# Aronszajn's intermediate Hamiltonians, which keep a few squares of a positive perturbation: 4 electrons in 4 orbitals of the cation [CH2+]C1=C(C)N1 with its C2–N bond stretched to 1.70 Å

The cation C₄H₆N⁺ (SMILES [CH2+]C1=C(C)N1, with its heavy atoms numbered from the left), with its C2–N bond stretched from 1.45 to 1.70 Å. Its heavy atoms lie in the xy plane. Bond lengths in Å: C1–C2 1.29. We keep 4 electrons in 4 localized RHF/6-31G* orbitals, and freeze the other 32. Filled in the mean field: 1 = p(C2) − sp(N), 2 = πz(C1–C2). Empty: 3 = πz*(C1–C2), 4 = σ*(C2–N). The exchange integrals (pq|pq) listed below are rounded up, to keep the repulsion positive.

H = Σ h_pq E_pq + ½ Σ (pq|rs) (E_pq E_rs − δ_qr E_ps), where E_pq = a†_p↑ a_q↑ + a†_p↓ a_q↓. It is defined by these rounded integrals, in millihartree, with h_pq = h_qp and (pq|rs) = (qp|rs) = (rs|pq). Any others are zero.
h11 = −2051, h22 = −1707, h33 = −1343, h44 = −1592, h14 = 19, h23 = 145
(11|11) = 646, (11|22) = 292, (11|33) = 292, (11|44) = 484, (22|22) = 475, (22|33) = 469, (22|44) = 429, (33|33) = 498, (33|44) = 420, (44|44) = 602
(12|12) = 4, (13|13) = 4, (14|14) = 104, (23|23) = 133, (24|24) = 17, (34|34) = 18
(11|14) = 111, (11|23) = −60, (22|14) = −68, (22|23) = −27, (33|14) = −60, (33|23) = 10, (44|14) = −42, (44|23) = −106
(12|13) = −3, (12|24) = −7, (12|34) = 6, (13|24) = 6, (13|34) = −5, (14|23) = 22, (24|34) = −15

Proved bounds are rounded outwards, and the gaps between them come from the printed numbers. Means, estimates and other approximate numbers below are rounded one at a time, so a list of them can miss its exact total in the last digit, and one that shows as zero may just be small.

Let E be the lowest energy of 4 electrons in a singlet. The plan is to write H = B + V, where B's spectrum is known and V is positive, and then to keep just enough of V. We use the whole space to decide what to keep. But the proof needs V's action on only a few states, so it also works when there are infinitely many, provided that B has only finitely many levels, and no continuum, below E. Write n1 = E_11, T12 = E_12 + E_21 and so on.

## A trial state

H is small enough to diagonalize numerically, so we use the ground state and its energy to choose a short trial state, allowing up to nine configurations and 30 determinants in all. For an upper bound, mix these configurations, where |↑20↓⟩ means a†_1↑ a†_2↑ a†_2↓ a†_4↓ acting on the vacuum, and so on:
φ1 = |2200⟩
φ2 = |2020⟩
φ3 = |0202⟩
φ4 = |↑↑↓↓⟩ − 2|↑↓↑↓⟩ + |↑↓↓↑⟩ + |↓↑↑↓⟩ − 2|↓↑↓↑⟩ + |↓↓↑↑⟩
φ5 = |↑20↓⟩ − |↓20↑⟩
φ6 = |0022⟩
φ7 = |2002⟩
φ8 = |2↑↓0⟩ − |2↓↑0⟩
The determinant |2200⟩ has the energy −2·2051 − 2·1707 + 646 + 475 + 4·292 − 2·4 = −5235. By the Slater–Condon rules, the lower triangle of ⟨φi|H + 5235|φj⟩ is
φ1: 0
φ2: 133, 751
φ3: 104, 0, 1396
φ4: 132, 96, 96, 12438
φ5: 2, 0, −304, −270, 1324
φ6: 0, 104, 133, 132, 0, 2109
φ7: 17, 18, 4, −36, 14, 4, 925
φ8: 2, 76, 0, 54, 76, 0, −30, 982
Take ψ = 100 φ1 − 17 φ2 − 8 φ3 − φ4 − 2 φ5 + φ6 − φ7 + φ8. Then ⟨ψ|H + 5235|ψ⟩ = −334887 and ⟨ψ|ψ⟩ = 10377, so E ≤ −5235 − 334887/10377 ≤ −5267.2.

## Choosing the solvable part

Taking V to be the whole repulsion would leave a lowest energy of about −7619, which is far too low. So put only the repulsion of the density's fluctuation into V. That is ½ Σ (pq|rs) δE_pq δE_rs, with each δE measured from its mean in φ1, and an exact Cholesky factorization shows that it is a sum of squares. What it leaves of H is
−3410 − 554 n1 − 487.5 n2 − 147.5 n3 − 136.5 n4 + 76.5 T14 − 11.5 T23
Squaring a_p ± a_q and its adjoint bounds each ±T_pq by n_p + n_q, by 4 − n_p − n_q, and so by 2. Use the first if φ1 has fewer than two electrons in p and q, the second if it has more, and otherwise 2. Putting those squares into V too leaves
B = −3586 − 554 n1 − 487.5 n2 − 147.5 n3 − 136.5 n4

From here on, measure energies from −5235, so that the upper bound from ψ is −32.2. With the occupations written in a row, the lowest of B's 20 singlet levels are
−434 for 2200, −94 for 2110, −83 for 2101, −27.5 for 1210, −16.5 for 1201, 246 for 2020
Each square that we keep will have rank one, so adding it to B can lift only one level past a given energy. So a tight bound needs a square for each level of B below E. If no level lies between E and the energy of ψ, that is three squares.

## Keeping one square

Since V = H − B is positive, the Cauchy–Schwarz inequality gives V ≥ V|ψ⟩⟨ψ|V/⟨ψ|V|ψ⟩. More generally, for several states u,
V ≥ Σ V|u_j⟩ (S⁻¹)_jk ⟨u_k|V, with S_jk = ⟨u_j|V|u_k⟩,
because the difference is (1 − R)† V (1 − R), for R = Σ |u_j⟩ (S⁻¹)_jk ⟨u_k|V. Call B plus the right-hand side H′. It acts on each u just as H does, so it is best to start with a good trial state.
For the normalized ψ, V has a mean of about 376, and Vψ has a length of about 399, with 98% of its weight on 2200, leaving out any smaller parts.

The lowest levels of H′ are now about −94.0, −83.0 and −32.9. In its lowest state, the part of V that has been left out has a mean of about 584.8.

## The second square

Let w be the lowest state of H′, normalized, and V′ the part of V that is left out. Adding a state χ to the u raises the energy of w by ⟨χ|V′|w⟩²/⟨χ|V′|χ⟩, but the lowest level can't rise past the present second one. For each new square, we evaluate that formula for every configuration of up to six determinants that the u don't already span. The leading candidates are those in the top three, either by that formula or by their weight in w. Here are the leading candidates out of 20 configurations, with computed values.

|2200⟩: weight 0.000 in w, raises its energy by 0.2, new lowest level −93.9
|2↑↓0⟩ − |2↓↑0⟩: weight 1.000 in w, raises its energy by 584.8, new lowest level −83.0
|2020⟩: weight 0.000 in w, raises its energy by 5.9, new lowest level −91.7
|0↑↓2⟩ − |0↓↑2⟩: weight 0.000 in w, raises its energy by 9.6, new lowest level −90.2

Take χ1 = |2↑↓0⟩ − |2↓↑0⟩. For the normalized χ1, V has a mean of about 585, and Vχ1 has a length of about 600, with 95% of its weight on 2110 and 3.0% on 0112, leaving out any smaller parts.

The lowest levels of H′ are now about −83.0, −33.0 and −27.5. In its lowest state, the part of V that has been left out has a mean of about 453.0.

## The third square

|2200⟩: weight 0.000 in w, raises its energy by 0.0, new lowest level −83.0
|2↑0↓⟩ − |2↓0↑⟩: weight 1.000 in w, raises its energy by 453.0, new lowest level −33.0
|2020⟩: weight 0.000 in w, raises its energy by 0.0, new lowest level −83.0
|20↑↓⟩ − |20↓↑⟩: weight 0.000 in w, raises its energy by 18.4, new lowest level −75.4
|↑↓02⟩ − |↓↑02⟩: weight 0.000 in w, raises its energy by 2.1, new lowest level −82.1

Take χ2 = |2↑0↓⟩ − |2↓0↑⟩. For the normalized χ2, V has a mean of about 453, and Vχ2 has a length of about 464, with 95% of its weight on 2101 and 4.0% on 2011, leaving out any smaller parts.

The lowest levels of H′ are now about −33.0, −27.5 and −16.7. In its lowest state, the part of V that has been left out has a mean of about 6.3.
The lowest level is now within about 12% of the upper bound, which is our rule for stopping.

## Proving the bound

Completing squares in two different orders shows that the number of levels of H′ below L is the number of levels of B below L, less the number of negative eigenvalues of the Weinstein–Aronszajn matrix
W_jk = S_jk + ⟨u_j|V (B − L)⁻¹ V|u_k⟩.
Take L = −33.1, which has three levels of B below it. With the states as written, and not normalized, the lower triangle of W is about
ψ: −1678
χ1: 2702, −9838
χ2: 0, 0, −7240
Gaussian elimination in exact arithmetic, on the unrounded matrix, gives pivots of about −1678, −5488 and −7240, of which three are negative. So H′ has no level below L, and E ≥ −5235 − 33.1 = −5268.1.

## Result

So −5268.1 ≤ E ≤ −5267.2 is proved for this Hamiltonian. The window is 0.9 millihartree wide, against the 32.2 by which the upper bound lies below the mean-field determinant. Diagonalizing in floating point gives E ≈ −5267.5, which isn't part of the proof.

# The same method for 4 electrons in 4 orbitals of the cation [CH2+]C1=C(C)N1 with its C2–N bond stretched to 1.90 Å

The cation C₄H₆N⁺ (SMILES [CH2+]C1=C(C)N1, with its heavy atoms numbered from the left), with its C2–N bond stretched from 1.45 to 1.90 Å. Bond lengths in Å: C1–C2 1.27. We keep 4 electrons in 4 localized RHF/6-31G* orbitals, and freeze the other 32. Filled in the mean field: 1 = sp(N), 2 = π(C1–C2). Empty: 3 = π*(C1–C2), 4 = σ*(C2–N). The exchange integrals (pq|pq) listed below are rounded up, to keep the repulsion positive.

H = Σ h_pq E_pq + ½ Σ (pq|rs) (E_pq E_rs − δ_qr E_ps), where E_pq = a†_p↑ a_q↑ + a†_p↓ a_q↓. It is defined by these rounded integrals, in units of 10 millihartree, with h_pq = h_qp and (pq|rs) = (qp|rs) = (rs|pq). Any others are zero.
h11 = −194, h22 = −167, h33 = −130, h44 = −155, h14 = 1, h23 = 12
(11|11) = 67, (11|22) = 26, (11|33) = 26, (11|44) = 38, (22|22) = 48, (22|33) = 47, (22|44) = 45, (33|33) = 50, (33|44) = 43, (44|44) = 59
(14|14) = 7, (23|23) = 14, (24|24) = 2, (34|34) = 2
(11|14) = −11, (11|23) = −4, (22|14) = 5, (22|23) = −3, (33|14) = 5, (33|23) = 1, (44|14) = 5, (44|23) = −10
(14|23) = −2, (24|34) = −1

Let E be the lowest energy of 4 electrons in a singlet.

## A trial state

H is small enough to diagonalize numerically, so we use the ground state and its energy to choose a short trial state, allowing up to nine configurations and 30 determinants in all. For an upper bound, mix these configurations, where |↑20↓⟩ means a†_1↑ a†_2↑ a†_2↓ a†_4↓ acting on the vacuum, and so on:
φ1 = |2200⟩
φ2 = |2020⟩
φ3 = |0202⟩
φ4 = |↑↑↓↓⟩ − |↑↓↑↓⟩ − |↓↑↓↑⟩ + |↓↓↑↑⟩
φ5 = |2002⟩
φ6 = |↑20↓⟩ − |↓20↑⟩
φ7 = |0022⟩
The determinant |2200⟩ has the energy −2·194 − 2·167 + 67 + 48 + 4·26 = −503. By the Slater–Condon rules, the lower triangle of ⟨φi|H + 503|φj⟩ is
φ1: 0
φ2: 14, 76
φ3: 7, 0, 142
φ4: −8, −8, −8, 404
φ5: 2, 2, 0, 0, 69
φ6: 0, 0, 32, −18, 0, 106
φ7: 0, 7, 14, −8, 0, 0, 210
Take ψ = 200 φ1 − 35 φ2 − 10 φ3 + 3 φ4 − 5 φ5 + 3 φ6 + 2 φ7. Then ⟨ψ|H + 503|ψ⟩ = −124165 and ⟨ψ|ψ⟩ = 41408, so E ≤ −503 − 124165/41408 ≤ −505.99.

## Choosing the solvable part

Taking V to be the whole repulsion would leave a lowest energy of about −729, which is far too low. So put only the repulsion of the density's fluctuation into V. That is ½ Σ (pq|rs) δE_pq δE_rs, with each δE measured from its mean in φ1, and an exact Cholesky factorization shows that it is a sum of squares. What it leaves of H is
−334 − 45 n1 − 51 n2 − 17 n3 − 24 n4 − 8 T14 − 0.5 T23
Squaring a_p ± a_q and its adjoint bounds each ±T_pq by n_p + n_q, by 4 − n_p − n_q, and so by 2. Use the first if φ1 has fewer than two electrons in p and q, the second if it has more, and otherwise 2. Putting those squares into V too leaves
B = −351 − 45 n1 − 51 n2 − 17 n3 − 24 n4

From here on, measure energies from −503, so that the upper bound from ψ is −2.99. With the occupations written in a row, the lowest of B's 20 singlet levels are
−40 for 2200, −19 for 1201, −13 for 2101, −12 for 1210, −6 for 2110, 2 for 0202, 8 for 1102, 9 for 0211
Each square that we keep will have rank one, so adding it to B can lift only one level past a given energy. So a tight bound needs a square for each level of B below E. If no level lies between E and the energy of ψ, that is five squares.

## Keeping one square

For the normalized ψ, V has a mean of about 34.8, and Vψ has a length of about 36.8, with 98% of its weight on 2200 and 2.2% on 2020, leaving out any smaller parts.

The lowest levels of H′ are now about −19.00, −13.00 and −12.00. In its lowest state, the part of V that has been left out has a mean of about 72.00.

## The second square

Here are the leading candidates out of 20 configurations, with computed values.

|2200⟩: weight 0.000 in w, raises its energy by 0.03, new lowest level −18.99
|2020⟩: weight 0.000 in w, raises its energy by 0.00, new lowest level −19.00
|↑20↓⟩ − |↓20↑⟩: weight 1.000 in w, raises its energy by 72.00, new lowest level −13.00
|↑02↓⟩ − |↓02↑⟩: weight 0.000 in w, raises its energy by 2.58, new lowest level −17.85
|0202⟩: weight 0.000 in w, raises its energy by 3.64, new lowest level −18.54

Take χ1 = |↑20↓⟩ − |↓20↑⟩. For the normalized χ1, V has a mean of about 72.0, and Vχ1 has a length of about 77.2, with 87% of its weight on 1201, 8.6% on 0202 and 3.3% on 1021, leaving out any smaller parts.

The lowest levels of H′ are now about −13.00, −12.00 and −6.07. In its lowest state, the part of V that has been left out has a mean of about 41.00.

## The third square

|2200⟩: weight 0.000 in w, raises its energy by 0.00, new lowest level −13.00
|2↑↓0⟩ − |2↓↑0⟩: weight 0.000 in w, raises its energy by 0.00, new lowest level −13.00
|2↑0↓⟩ − |2↓0↑⟩: weight 1.000 in w, raises its energy by 41.00, new lowest level −12.00
|20↑↓⟩ − |20↓↑⟩: weight 0.000 in w, raises its energy by 1.17, new lowest level −12.48
|↑0↓2⟩ − |↓0↑2⟩: weight 0.000 in w, raises its energy by 0.06, new lowest level −12.97

Take χ2 = |2↑0↓⟩ − |2↓0↑⟩. For the normalized χ2, V has a mean of about 41.0, and Vχ2 has a length of about 41.6, with 97% of its weight on 2101 and 2.8% on 2011, leaving out any smaller parts.

The lowest levels of H′ are now about −12.00, −6.07 and −3.07. In its lowest state, the part of V that has been left out has a mean of about 63.00.

## The fourth square

|2200⟩: weight 0.000 in w, raises its energy by 0.00, new lowest level −12.00
|2↑↓0⟩ − |2↓↑0⟩: weight 0.000 in w, raises its energy by 0.00, new lowest level −12.00
|↑2↓0⟩ − |↓2↑0⟩: weight 1.000 in w, raises its energy by 63.00, new lowest level −6.07
|↑↓20⟩ − |↓↑20⟩: weight 0.000 in w, raises its energy by 0.53, new lowest level −11.83
|02↑↓⟩ − |02↓↑⟩: weight 0.000 in w, raises its energy by 1.88, new lowest level −11.75

Take χ3 = |↑2↓0⟩ − |↓2↑0⟩. For the normalized χ3, V has a mean of about 63.0, and Vχ3 has a length of about 65.3, with 93% of its weight on 1210 and 6.0% on 0211, leaving out any smaller parts.

The lowest levels of H′ are now about −6.07, −3.07 and −0.43. In its lowest state, the part of V that has been left out has a mean of about 55.39.

## The fifth square

|2200⟩: weight 0.001 in w, raises its energy by 0.48, new lowest level −5.99
|2↑↓0⟩ − |2↓↑0⟩: weight 0.990 in w, raises its energy by 55.14, new lowest level −3.07
|2020⟩: weight 0.000 in w, raises its energy by 1.02, new lowest level −5.64
|0202⟩: weight 0.002 in w, raises its energy by 0.15, new lowest level −6.06

Take χ4 = |2↑↓0⟩ − |2↓↑0⟩. For the normalized χ4, V has a mean of about 56.0, and Vχ4 has a length of about 57.2, with 96% of its weight on 2110 and 1.5% on 2020, leaving out any smaller parts.

The lowest levels of H′ are now about −3.07, −0.49 and 7.17. In its lowest state, the part of V that has been left out has a mean of about 1.36.
The lowest level is now within about 12% of the upper bound, which is our rule for stopping.

## Proving the bound

Take L = −3.08, which has five levels of B below it. With the states as written, and not normalized, the lower triangle of W is about
ψ: −1337
χ1: 548, −304
χ2: 0, 0, −253
χ3: 0, 0, 0.177, −718
χ4: −643, 178, 0, 0, −2031
Gaussian elimination in exact arithmetic, on the unrounded matrix, gives pivots of about −1337, −79, −253, −718 and −1631, of which five are negative. So H′ has no level below L, and E ≥ −503 − 3.08 = −506.08.

## Result

So −506.08 ≤ E ≤ −505.99 is proved for this Hamiltonian. The window is 0.09 wide (about 0.90 millihartree), against the 2.99 by which the upper bound lies below the mean-field determinant. Diagonalizing in floating point gives E ≈ −506.01, which isn't part of the proof.

# The same method for 6 electrons in 5 orbitals of maleic anhydride

Maleic anhydride (C₄H₂O₃, SMILES O=C1C=CC(=O)O1, with its heavy atoms numbered from the left). It lies in the yz plane. Bond lengths in Å: O1–C2 1.19; C2–C3 1.49. We keep 6 electrons in 5 localized RHF/6-31G orbitals, and freeze the other 44. Filled in the mean field: 1 = σ(C2–C3), 2 = πx(O1–C2), 3 = p(O1). Empty: 4 = πx*(O1–C2), 5 = σ*(C2–C3). The exchange integrals (pq|pq) listed below are rounded up, to keep the repulsion positive.

H = Σ h_pq E_pq + ½ Σ (pq|rs) (E_pq E_rs − δ_qr E_ps), where E_pq = a†_p↑ a_q↑ + a†_p↓ a_q↓. It is defined by these rounded integrals, in millihartree, with h_pq = h_qp and (pq|rs) = (qp|rs) = (rs|pq). Any others are zero.
h11 = −2913, h22 = −2990, h33 = −3038, h44 = −2487, h55 = −1880, h13 = −114, h15 = −260, h24 = −214, h35 = 68
(11|11) = 714, (11|22) = 356, (11|33) = 305, (11|44) = 445, (11|55) = 646, (22|22) = 581, (22|33) = 581, (22|44) = 516, (22|55) = 359, (33|33) = 740, (33|44) = 480, (33|55) = 318, (44|44) = 544, (44|55) = 443, (55|55) = 633
(12|12) = 14, (13|13) = 5, (14|14) = 30, (15|15) = 154, (23|23) = 27, (24|24) = 155, (25|25) = 10, (34|34) = 14, (35|35) = 18, (45|45) = 27
(11|13) = −7, (11|15) = 18, (11|24) = −98, (11|35) = 39, (22|13) = 16, (22|15) = 73, (22|24) = 96, (22|35) = −33, (33|13) = 18, (33|15) = 52, (33|24) = 155, (33|35) = −65, (44|13) = 12, (44|15) = 101, (44|24) = −9, (44|35) = −10, (55|13) = −6, (55|15) = 5, (55|24) = −86, (55|35) = 37
(12|14) = −19, (12|23) = 1, (12|25) = 10, (12|45) = −17, (13|15) = 17, (13|24) = 1, (13|35) = −1, (14|23) = −1, (14|25) = −15, (14|34) = −1, (14|45) = 26, (15|24) = −34, (15|35) = −7, (23|25) = −2, (23|34) = 16, (23|45) = −4, (24|35) = −38, (25|34) = −3, (25|45) = −14, (34|45) = −2

Let E be the lowest energy of 6 electrons in a singlet.

## A trial state

H is small enough to diagonalize numerically, so we use the ground state and its energy to choose a short trial state, allowing up to nine configurations and 30 determinants in all. For an upper bound, mix these configurations, where |2↑2↓0⟩ means a†_1↑ a†_1↓ a†_2↑ a†_3↑ a†_3↓ a†_4↓ acting on the vacuum, and so on:
φ1 = |22200⟩
φ2 = |20220⟩
φ3 = |02202⟩
φ4 = |2↑↑↓↓⟩ − |2↑↓↓↑⟩ − |2↓↑↑↓⟩ + |2↓↓↑↑⟩
φ5 = |↑↓2↑↓⟩ − |↑↓2↓↑⟩ − |↓↑2↑↓⟩ + |↓↑2↓↑⟩
φ6 = |2↑2↓0⟩ − |2↓2↑0⟩
φ7 = |00222⟩
φ8 = |02220⟩
φ9 = |20↑2↓⟩ − |20↓2↑⟩
The determinant |22200⟩ has the energy −2·2913 − 2·2990 − 2·3038 + 714 + 581 + 740 + 4·356 + 4·305 + 4·581 − 2·14 − 2·5 − 2·27 = −10971. By the Slater–Condon rules, the lower triangle of ⟨φi|H + 10971|φj⟩ is
φ1: 0
φ2: 155, 915
φ3: 154, 0, 2031
φ4: 146, 144, 0, 6384
φ5: 98, 0, 0, 140, 5202
φ6: −2, −212, 0, −92, −86, 1132
φ7: 0, 154, 155, 0, 98, 0, 2924
φ8: 30, 14, 27, 0, −38, 38, 10, 1722
φ9: 0, 92, 0, 1328, 2, −146, −34, 0, 4230
Take ψ = 200 φ1 − 34 φ2 − 15 φ3 − 4 φ4 − 4 φ5 − 6 φ6 + 3 φ7 − 3 φ8 + 2 φ9. Then ⟨ψ|H + 10971|ψ⟩ = −1778267 and ⟨ψ|ψ⟩ = 41607, so E ≤ −10971 − 1778267/41607 ≤ −11013.7.

## Choosing the solvable part

Taking V to be the whole repulsion would leave a lowest energy of about −18177, which is far too low. So put only the repulsion of the density's fluctuation into V. That is ½ Σ (pq|rs) δE_pq δE_rs, with each δE measured from its mean in φ1, and an exact Cholesky factorization shows that it is a sum of squares. What it leaves of H is
−9038 − 621.5 n1 − 347.5 n2 − 188 n3 + 10 n4 + 345 n5 − 62 T13 − 3 T15 + 57 T24 − 42.5 T35
Squaring a_p ± a_q and its adjoint bounds each ±T_pq by n_p + n_q, by 4 − n_p − n_q, and so by 2. Use the first if φ1 has fewer than two electrons in p and q, the second if it has more, and otherwise 2. Putting those squares into V too leaves
B = −9491 − 559.5 n1 − 347.5 n2 − 126 n3 + 10 n4 + 345 n5

From here on, measure energies from −10971, so that the upper bound from ψ is −42.7. With the occupations written in a row, the lowest of B's 50 singlet levels are
−586 for 22200, −450 for 22110, −314 for 22020, −228.5 for 21210, −115 for 22101, −92.5 for 21120, −16.5 for 12210, 21 for 22011, 106.5 for 21201
Each square that we keep will have rank one, so adding it to B can lift only one level past a given energy. So a tight bound needs a square for each level of B below E. If no level lies between E and the energy of ψ, that is six squares.

## Keeping one square

For the normalized ψ, V has a mean of about 509, and Vψ has a length of about 544, with 96% of its weight on 22200 and 3.0% on 02202, leaving out any smaller parts.

The lowest levels of H′ are now about −450.0, −314.2 and −228.8. In its lowest state, the part of V that has been left out has a mean of about 752.0.

## The second square

Here are the leading candidates out of 50 configurations, with computed values.

|22200⟩: weight 0.000 in w, raises its energy by 0.0, new lowest level −450.0
|22↑↓0⟩ − |22↓↑0⟩: weight 1.000 in w, raises its energy by 752.0, new lowest level −314.2
|22↑0↓⟩ − |22↓0↑⟩: weight 0.000 in w, raises its energy by 0.0, new lowest level −450.0
|2↑↓20⟩ − |2↓↑20⟩: weight 0.000 in w, raises its energy by 34.6, new lowest level −440.8
|02↑↓2⟩ − |02↓↑2⟩: weight 0.000 in w, raises its energy by 24.7, new lowest level −434.2

Take χ1 = |22↑↓0⟩ − |22↓↑0⟩. For the normalized χ1, V has a mean of about 752, and Vχ1 has a length of about 797, with 89% of its weight on 22110, 5.2% on 21120 and 3.7% on 02112, leaving out any smaller parts.

The lowest levels of H′ are now about −314.2, −228.8 and −127.8. In its lowest state, the part of V that has been left out has a mean of about 1211.9.

## The third square

|22200⟩: weight 0.001 in w, raises its energy by 0.2, new lowest level −314.1
|22020⟩: weight 0.998 in w, raises its energy by 1211.9, new lowest level −228.8
|2↑2↓0⟩ − |2↓2↑0⟩: weight 0.000 in w, raises its energy by 0.8, new lowest level −314.1
|↑2↓20⟩ − |↓2↑20⟩: weight 0.000 in w, raises its energy by 10.9, new lowest level −310.4
|02022⟩: weight 0.000 in w, raises its energy by 16.8, new lowest level −304.8

Take χ2 = |22020⟩. For the normalized χ2, V has a mean of about 1214, and Vχ2 has a length of about 1233, with 97% of its weight on 22020 and 1.6% on 02022, leaving out any smaller parts.

The lowest levels of H′ are now about −228.8, −127.8 and −115.4. In its lowest state, the part of V that has been left out has a mean of about 793.3.

## The fourth square

|22200⟩: weight 0.002 in w, raises its energy by 2.3, new lowest level −228.0
|2↑2↓0⟩ − |2↓2↑0⟩: weight 0.998 in w, raises its energy by 793.3, new lowest level −127.8
|20220⟩: weight 0.000 in w, raises its energy by 26.8, new lowest level −220.7
|0↑2↓2⟩ − |0↓2↑2⟩: weight 0.000 in w, raises its energy by 23.7, new lowest level −213.9

Take χ3 = |2↑2↓0⟩ − |2↓2↑0⟩. For the normalized χ3, V has a mean of about 795, and Vχ3 has a length of about 835, with 90% of its weight on 21210, 3.4% on 01212 and 3.2% on 20220, leaving out any smaller parts.

The lowest levels of H′ are now about −127.8, −116.6 and −43.9. In its lowest state, the part of V that has been left out has a mean of about 753.1.

## The fifth square

|220↑↓⟩ − |220↓↑⟩: weight 0.004 in w, raises its energy by 8.8, new lowest level −127.0
|2↑↓20⟩ − |2↓↑20⟩: weight 0.817 in w, raises its energy by 739.7, new lowest level −116.6
|↑22↓0⟩ − |↓22↑0⟩: weight 0.008 in w, raises its energy by 3.9, new lowest level −127.3
|0↑↓22⟩ − |0↓↑22⟩: weight 0.000 in w, raises its energy by 18.0, new lowest level −117.0

Take χ4 = |2↑↓20⟩ − |2↓↑20⟩. For the normalized χ4, V has a mean of about 948, and Vχ4 has a length of about 987, with 92% of its weight on 21120, 3.4% on 22110 and 2.4% on 01122, leaving out any smaller parts.

The lowest levels of H′ are now about −116.6, −43.9 and −24.6. In its lowest state, the part of V that has been left out has a mean of about 951.5.

## The sixth square

|22200⟩: weight 0.007 in w, raises its energy by 2.6, new lowest level −115.9
|22↑0↓⟩ − |22↓0↑⟩: weight 0.982 in w, raises its energy by 951.3, new lowest level −44.5
|2↑↓↑↓⟩ − |2↑↓↓↑⟩ − |2↓↑↑↓⟩ + |2↓↑↓↑⟩: weight 0.000 in w, raises its energy by 31.1, new lowest level −109.6
2|2↑↑↓↓⟩ − |2↑↓↑↓⟩ − |2↑↓↓↑⟩ − |2↓↑↑↓⟩ − |2↓↑↓↑⟩ + 2|2↓↓↑↑⟩: weight 0.000 in w, raises its energy by 53.0, new lowest level −105.8
|02202⟩: weight 0.000 in w, raises its energy by 0.6, new lowest level −116.2

Take χ5 = |22↑0↓⟩ − |22↓0↑⟩. For the normalized χ5, V has a mean of about 975, and Vχ5 has a length of about 1059, with 85% of its weight on 22101, 9.3% on 21111, 2.1% on 20121 and 1.9% on 22002, leaving out any smaller parts.

The lowest levels of H′ are now about −44.5, −24.6 and 16.1. In its lowest state, the part of V that has been left out has a mean of about 4.0.
The lowest level is now within about 12% of the upper bound, which is our rule for stopping.

## Proving the bound

Take L = −44.5, which has six levels of B below it. With the states as written, and not normalized, the lower triangle of W is about
ψ: −49475
χ1: 0, −2266
χ2: −9581, 0, −4168
χ3: −582, 0, 217, −5084
χ4: 0, −7379, 0, 0, −35545
χ5: 25208, 0, 77.3, 2340, 0, −24113
Gaussian elimination in exact arithmetic, on the unrounded matrix, gives pivots of about −49475, −2266, −2313, −5030, −11515 and −923, of which six are negative. So H′ has no level below L, and E ≥ −10971 − 44.5 = −11015.5.

## Result

So −11015.5 ≤ E ≤ −11013.7 is proved for this Hamiltonian. The window is 1.8 millihartree wide, against the 42.7 by which the upper bound lies below the mean-field determinant. Diagonalizing in floating point gives E ≈ −11014.5, which isn't part of the proof.